Torsional levels of (E)-prop-2-en-1-imine

Let φ be the N–C–C–C dihedral angle of (E)-prop-2-en-1-imine (SMILES [H]/N=C/C=C). In cm⁻¹, on 2π-periodic functions,

H = −(d/dφ)F(d/dφ) + V, F = 3.53 + 0.79 cos φ + 0.27 cos 2φ,
V = 1512 + 219 cos φ − 1067 cos 2φ + 254 cos 3φ + 47 cos 4φ + 19 cos 5φ.

V was fitted to MP2/def2-TZVPP energies along a relaxed scan (rms error 5 cm⁻¹), and F to the inverse reduced moment of inertia; the rounded numbers define H. Let E₀ < E₁ < … be the levels whose states are even in φ. Bound the ground level E₀ and the spacings above it, and find what they prove about the shape of (E)-prop-2-en-1-imine. All claims are about this model, not about experiment.

Bounds, including derived ones, the tabulated min U and any figure marked "at least", are rounded outwards (lower ones down, upper ones up). Percentages come from the printed numbers.

Between 0° and 180°, V peaks at 95° (2645.6). The well at 0° has V = 984.00 and V″ = 536.00, so its harmonic quantum is √(2·4.5900·536.00) = 70.15 and its harmonic ground level 1019.08. The well at 180° has V = 0.00 and V″ = 6496.0, so its harmonic quantum is √(2·3.0100·6496.0) = 197.75 and its harmonic ground level 98.88.

For any S(φ), Barta's inequality with exp S gives E₀ ≥ min U, where U = V − (FS′)′ − FS′². A cosine series S makes U a polynomial in cos φ, whose minimum is checked by Sturm's theorem.

S = −24.8 cos φ gives U ≈ 468.0 + 13.3 cos φ − 84.1 cos 2φ + 365.4 cos 3φ + 88.5 cos 4φ + 19.0 cos 5φ, with the minima 81.1 at 52° and 74.6 at 180°.

S = −27.35 cos φ + 1.272 cos 2φ gives a U with the minima 97.9015 at 63° and 97.6014 at 173°.

S = −27.477226 cos φ + 1.492978 cos 2φ + 0.1107542 cos 3φ gives a U with the minima 97.681760 at 77°, 97.681576 at 168° and 97.681574 at 180°.

cosines in S | best min U found | distance to the upper bound 97.682417, relative to the zero-point energy 97.7 | time
1 | 74.6 | 24% | 80 ms
2 | 97.601 | 0.083% | 100 ms
3 | 97.68157 | 0.00087% | 200 ms

Excited levels need another argument. Keep cos mφ for m ≤ M. Within the omitted waves H ≥ 2.97m², and only the first 5 of them couple back, so a finite matrix bounds every level from below. That floor passes E₃ only from m ≈ √(1027/2.97) = 18.6. The upper ends are Ritz values, and the results after this table use M = 42. Rows that would repeat the one above are left out.

M | E₀ | E₃ | time
6 | [−207, 161] | [265, 1361] | 7 ms
12 | [76, 100] | [624, 1111] | 10 ms
18 | [97.666, 97.693] | [928, 1027] | 20 ms
24 | [97.682410, 97.682424] | [1026.634839, 1026.634840] | 20 ms
30 | [97.682416, 97.682417] | [1026.634839, 1026.634840] | 30 ms

In this table Barta's bound with 3 cosines is passed at M = 24. The lowest harmonic level, 98.88, is too high by at least 1.1.

With E₁ in [479.5444, 479.5445], the spacing E₁ − E₀ is 381.86 to 381.87. The same truncation works in the other sector, where the bounds are subtracted before rounding. Among sin mφ, the lowest level is 193.22 to 193.23 above E₀. E₀ is about 2547.9 below the lowest peak, at 95°.

Which levels belong to the well at 0°? A Ritz vector's residual, over the certified distance to the neighbouring levels, bounds the error in any probability (Davis–Kahan), here by 1×10⁻⁷. The weights from 0° to 95°, with its symmetric images, are:

level | energy | weight
E₀ | [97.682416, 97.682417] | ≤ 0.001
E₁ | [479.5444, 479.5445] | ≤ 0.001
E₂ | [842.7673, 842.7674] | ≤ 0.001
E₃ | [1026.634839, 1026.634840] | ≥ 0.999

So E₃ is the first of these levels to lie mostly in that range, and it is below the well's rim, 2645.6. That conformer of (E)-prop-2-en-1-imine is 928.95 to 928.96 cm⁻¹ above the ground level. Against the well at 180°, the minima alone would say 984.00, and the harmonic levels 920.20.

Gaps and ratios use the printed bounds unless stated. Intermediate decimals and uncertified values are each rounded from full precision, but the harmonic levels and the differences between wells use the printed ones.